Sums of squares for a spin-½ chain with XIZ, XX, ZX and Z terms

Each site n ∈ ℤ has a spin ½, with Pauli matrices Xₙ, Yₙ, Zₙ, and

H = Σₙ [XₙZₙ₊₂ + 0.5 XₙXₙ₊₁ + ZₙXₙ₊₁ − Zₙ].

Bound the ground-state energy per site, e, by writing H as a constant plus squares.

Bounds are rounded outwards (lower ones down, upper ones up), but values after ≈ are rounded to the nearest. Gaps come from the printed numbers, unless stated otherwise.

Term by term, e ≥ −3.5. Anticommuting terms do better, with a term shared among its translates where that helps: (0.5X₁X₂ + Z₁X₂ − Z₂)² = 2.25 and (0.5X₁Z₃ + 0.5X₃Z₅)² = 0.5, so e ≥ −1.5 − √0.5 ≥ −2.208.

A square A†A has a nonnegative mean, and a Pauli string's lies in [−1, 1]. Write ≃ for equality once summed over translates.
A = 3 − 2Z₁ + X₃ + 2Z₁X₂ + X₂X₃ + 2X₁Z₃ has A†A = 23 − 12Z₁ − 6X₂ + 6X₃ + 12Z₁X₂ + 6X₂X₃ + 12X₁Z₃ ≃ 23 − 12Z₁ + 6X₁X₂ + 12Z₁X₂ + 12X₁Z₃.
The summand of H is then ≃ (1/12) A†A − 23/12, so e ≥ −23/12 ≈ −1.9167.

A better choice:
B = 8X₂ + 12iY₂ + 3Z₂ + 4Z₄ − 4iX₁Y₂ + 6iX₂Y₃ − 11iY₂Z₃ − 3iZ₂Y₃ − 5Z₂Z₃ has B†B = 440 − 96X₁ + 182X₂ − 192Z₂ + 30X₃ − 294Z₃ − 24X₁X₂ + 64X₁Z₂ + 66X₂X₃ − 186X₂Z₃ − 84Y₂Y₃ + 132Z₂X₃ + 176Z₂Z₃ + 88X₁Z₃ + 64X₂Z₄ + 24Z₂Z₄ + 40X₁X₂Z₃ − 40Z₂Z₃Z₄ ≃ 440 + 116X₁ − 486Z₁ + 42X₁X₂ − 122X₁Z₂ − 84Y₁Y₂ + 132Z₁X₂ + 176Z₁Z₂ + 152X₁Z₃ + 24Z₁Z₃ + 40X₁X₂Z₃ − 40Z₁Z₂Z₃.
C = 12 − 4X₂ − 3iY₂ − 8Z₂ − 4Z₄ + 6X₂X₃ + 5iX₂Y₃ − 3iY₂Z₃ + iX₁Y₃ + 9X₂Z₄ has C†C = 401 − 120X₂ − 216Z₂ − 48X₃ − 42Z₃ − 168Z₄ + 10X₁X₂ + 144X₂X₃ + 48X₂Z₃ + 80Y₂Y₃ + 66Z₂X₃ − 24Z₂Z₃ + 108X₃Z₄ + 248X₂Z₄ + 118Z₂Z₄ − 12X₁X₂Z₃ − 6X₁Y₂Y₃ − 48X₂X₃Z₄ + 54Z₂Z₃Z₄ ≃ 401 − 168X₁ − 426Z₁ + 154X₁X₂ + 156X₁Z₂ + 80Y₁Y₂ + 66Z₁X₂ − 24Z₁Z₂ + 248X₁Z₃ + 118Z₁Z₃ − 60X₁X₂Z₃ − 6X₁Y₂Y₃ + 54Z₁Z₂Z₃.
D = 2 − 2X₂ − 3Z₂ − Z₄ − 6iX₁Y₂ + 10iX₂Y₃ − 10iY₂Z₃ − 3iZ₂Y₃ + 4iX₁Y₃ − 9iY₁X₃ + 12iZ₁Y₃ has D†D = 504 − 8X₂ − 12Z₂ − 4Z₄ + 116X₁X₂ − 48X₁Z₂ + 240Z₁X₂ − 72Z₁Z₂ + 60X₂X₃ + 60X₂Z₃ + 24Y₂Y₃ + 200Z₂X₃ − 40Z₂Z₃ + 336X₁Z₃ − 72Z₁Z₃ + 4X₂Z₄ + 6Z₂Z₄ ≃ 504 − 8X₁ − 16Z₁ + 176X₁X₂ + 12X₁Z₂ + 24Y₁Y₂ + 440Z₁X₂ − 112Z₁Z₂ + 340X₁Z₃ − 66Z₁Z₃.
The summand of H is then ≃ 0.00125 B†B + 0.00084 C†C + 0.00177 D†D − 1.77892 + 0.01028 X₁ − 0.00634 Z₁ + 0.00662 X₁X₂ + 0.00022 X₁Z₂ − 0.00468 Y₁Y₂ + 0.00076 Z₁X₂ − 0.0016 Z₁Z₂ − 0.00012 X₁Z₃ − 0.0123 Z₁Z₃ + 0.0004 X₁X₂Z₃ + 0.00504 X₁Y₂Y₃ + 0.00464 Z₁Z₂Z₃, so e ≥ −1.83192, after subtracting the sizes of the leftover strings.

Matrix-product states of bond dimension χ give e ≤ −1.687 (χ = 2), −1.6986 (χ = 4) and −1.6988 (χ = 8 to 32). From its unrounded means, the best has ⟨B†B⟩ = 17.4, ⟨C†C⟩ = 27 and ⟨D†D⟩ = 30. With their weights these contribute 0.022 + 0.023 + 0.053 = 0.098 to its excess of about 0.133 over −1.83192, and the leftover strings the rest. The best product state found has −1.6075, which puts the correlation energy at about 0.0913. Gaps to −1.6988 below are fractions of that.

A semidefinite program finds the best squares built from all strings, of limited length, in a window of sites, with leftover terms of H bounded by their size:

most factors | most sites spanned | window | strings | e ≥ | gap | time
1 | 1 | 4 | 13 | −2.257 | 611% | 0.02 s
1 | 1 | 12 | 37 | −2.256 | 610% | 0.03 s
2 | 2 | 4 | 40 | −1.733 | 37% | 0.04 s
2 | 2 | 10 | 112 | −1.718 | 21% | 0.5 s
2 | 3 | 6 | 100 | −1.7075 | 9.5% | 0.4 s
3 | 3 | 4 | 112 | −1.723 | 27% | 0.2 s
3 | 3 | 6 | 208 | −1.7071 | 9.1% | 3 s
2 | 3 | 10 | 184 | −1.7013 | 2.7% | 3 s

So −1.7013 ≤ e ≤ −1.6988. The lower bound comes from the row (2, 3, 10), by a separate certificate that is not printed. The row (2, 3, 6) falls from −1.7075 to −1.7084 when the squares may not use Yₙ anywhere, −1.7083 without Xₙ, −1.7080 without XₙYₙ₊₂, −1.7080 without YₙZₙ₊₂, −1.7079 without Zₙ and −1.7077 without YₙYₙ₊₁. Dropping the identity or XₙZₙ₊₁ alone widens its unrounded gap by under 2%. Other strings, which it uses no more than these, were not tested.

uncertified mean | best row's optimum | trial state
XₙZₙ₊₂ | −0.464 | −0.457
XₙXₙ₊₁ | 0.129 | 0.137
ZₙXₙ₊₁ | −0.496 | −0.493
Zₙ | 0.806 | 0.817
Xₙ | −0.483 | −0.490
XₙZₙ₊₁ | −0.467 | −0.478
YₙYₙ₊₁ | 0.175 | 0.176
ZₙZₙ₊₁ | 0.630 | 0.645
ZₙZₙ₊₂ | 0.634 | 0.649